Is there a gap in a chain of 3 species with biased exchange?

Each site of an infinite chain has the states |0⟩, |1⟩, |2⟩, and H = Σhᵢ, where hᵢ acts on 2 consecutive sites as 3P₁ + P₂ + P₃ + (1/4)P₄, with orthogonal projectors on
P₁: |01⟩ − 4|10⟩
P₂: |02⟩ − 2|20⟩
P₃: |12⟩ − 3|21⟩
P₄: the span of |11⟩, |22⟩
Bound Δ, the infimum of the positive spectrum over all finite defects and domain walls between zero-energy states.

All bounds are rounded outwards (lower ones down, upper ones up). The percentage width comes from the printed bounds, as does the percentage after “at least”, which is rounded down.

The moves conserve the counts N(1) and N(2). Up to period 3, the repeating pattern on which no term acts is 0.

Upper bounds. H maps a finite defect in such patterns only to other shapes and positions of it, and any positive level among these is at least Δ (z is the Bloch phase per step, tried at ±1). A search of hundreds of defects for low levels gave these examples:
- …000 1 000… only hops, in steps of 1. On it 17H = 51 − 12z − 12z⁻¹. At z = 1 this is 27/17.
- …000 2 000… only hops, in steps of 1. On it 5H = 5 − 2z − 2z⁻¹. At z = 1 this is 1/5.

On 3 sites, h₁+h₂ splits the strings on which it acts into connected classes:
001 010 100: [[3,−12,0], [−12,51,−12], [0,−12,48]]/17, eigenvalues 0, 39/17, 63/17
002 020 200: [[1,−2,0], [−2,5,−2], [0,−2,4]]/5, eigenvalues 0, 3/5, 7/5
011 101 110: [[29,−48,0], [−48,204,−48], [0,−48,209]]/68, characteristic polynomial 4624x³ − 30056x² + 50005x − 10119, eigenvalues 0.234, 2.45, 3.82
012 021 102 120 201 210: [[47,−51,−120,0,0,0], [−51,187,0,0,−68,0], [−120,0,514,−68,0,0], [0,0,−68,153,0,−51], [0,−68,0,0,166,−120], [0,0,0,−51,−120,633]]/170, eigenvalues 0, 0.583, 0.813, 1.42, 3.26, …
022 202 220: [[9,−8,0], [−8,20,−8], [0,−8,21]]/20, characteristic polynomial 400x³ − 1000x² + 661x − 93, eigenvalues 0.192, 0.804, 1.50
111 (and 1 more with this spectrum): 1/2
112 121 211 (and 1 more with this spectrum): [[7,−6,0], [−6,20,−6], [0,−6,23]]/20, characteristic polynomial 400x³ − 1000x² + 689x − 107, eigenvalues 0.219, 0.863, 1.42

A short certificate, checked exactly, is M = {h₁,h₂} + ΣᵢΣ_P aᵢ(P) g(P) Pᵢ ≥ 0, where h = Σg(P) P:
projector | g | a₁, a₂ | g − Σa
P₁ | 3 | 2.3, 0.58 | 0.12
P₂ | 1 | 0.6, 0.28 | 0.12
P₃ | 1 | 0.32, 0.56 | 0.12
P₄ | 1/4 | 0.05, 0.08 | 0.12
The anticommutators have total weight 1 at distance 1, as in H², and farther terms commute and have products ≥ 0. So the translates of M add up to at most H² − 0.12H, and Δ ≥ 0.12.

Lower bounds. Let εₘ be the least nonzero level of m consecutive terms with open ends. Terms more than 1 apart commute, so their products are ≥ 0, and ‖h‖ ≤ 3. Squaring the block and adding its translates, as Knabe did, then gives Δ ≥ (mεₘ − 3)/(m − 1), which no length below makes positive. More flexibly, a semidefinite program makes Σᵢⱼhᵢhⱼ/(m − |i − j|) − γΣhᵢ/m + Y⊗1 − 1⊗Y ≥ 0 on the block, where Y acts on the excited states of m − 1 terms, within each class of strings that they connect. Over all translates Y cancels and only distant products are missing, so H² ≥ γH and Δ ≥ γ.
m | largest matrix | εₘ ≥ | in the class of | unknowns in Y | γ | seconds
2 | 6 | 0.1923 | 022 | 5 | 0.1965 | 0.03
3 | 12 | 0.1733 | 0022 | 47 | 0.199999 | 0.05
4 | 30 | 0.1657 | 00022 | – | not run | 0.01
5 | 90 | 0.1623 | 000022 | – | not run | 0.03
6 | 210 | 0.1607 | 0000022 | – | not run | 0.1

What mattered at m = 3. Each version of that inequality is limited by a worst block state (uncertified), whose products at distance 0, 1, … add up to about the best γ, in units of its energy. With Y = 0 it has 11, 32, 57% of its energy on successive terms, whereas Y forces equal shares.
version | % of its energy in the leading parts of h | products by distance | γ
Y = 0 | P₄: 70, P₂: 30 | 0.4767, −0.4148, 0.0002 | 0.0620
no products beyond distance 1 | P₂: 100 | 1.000, −0.800 | 0.199999
full | P₂: 100 | 1.000, −0.800, ≈0 | 0.199999

So 0.199999 ≤ Δ ≤ 1/5, a width of under 0.001% of the upper bound. The level ε₆ ≤ 0.1608, with <1, 1, 3, 8, 20, 68% of its energy on successive terms, lies at least 19% below Δ: the ends put it inside the bulk gap.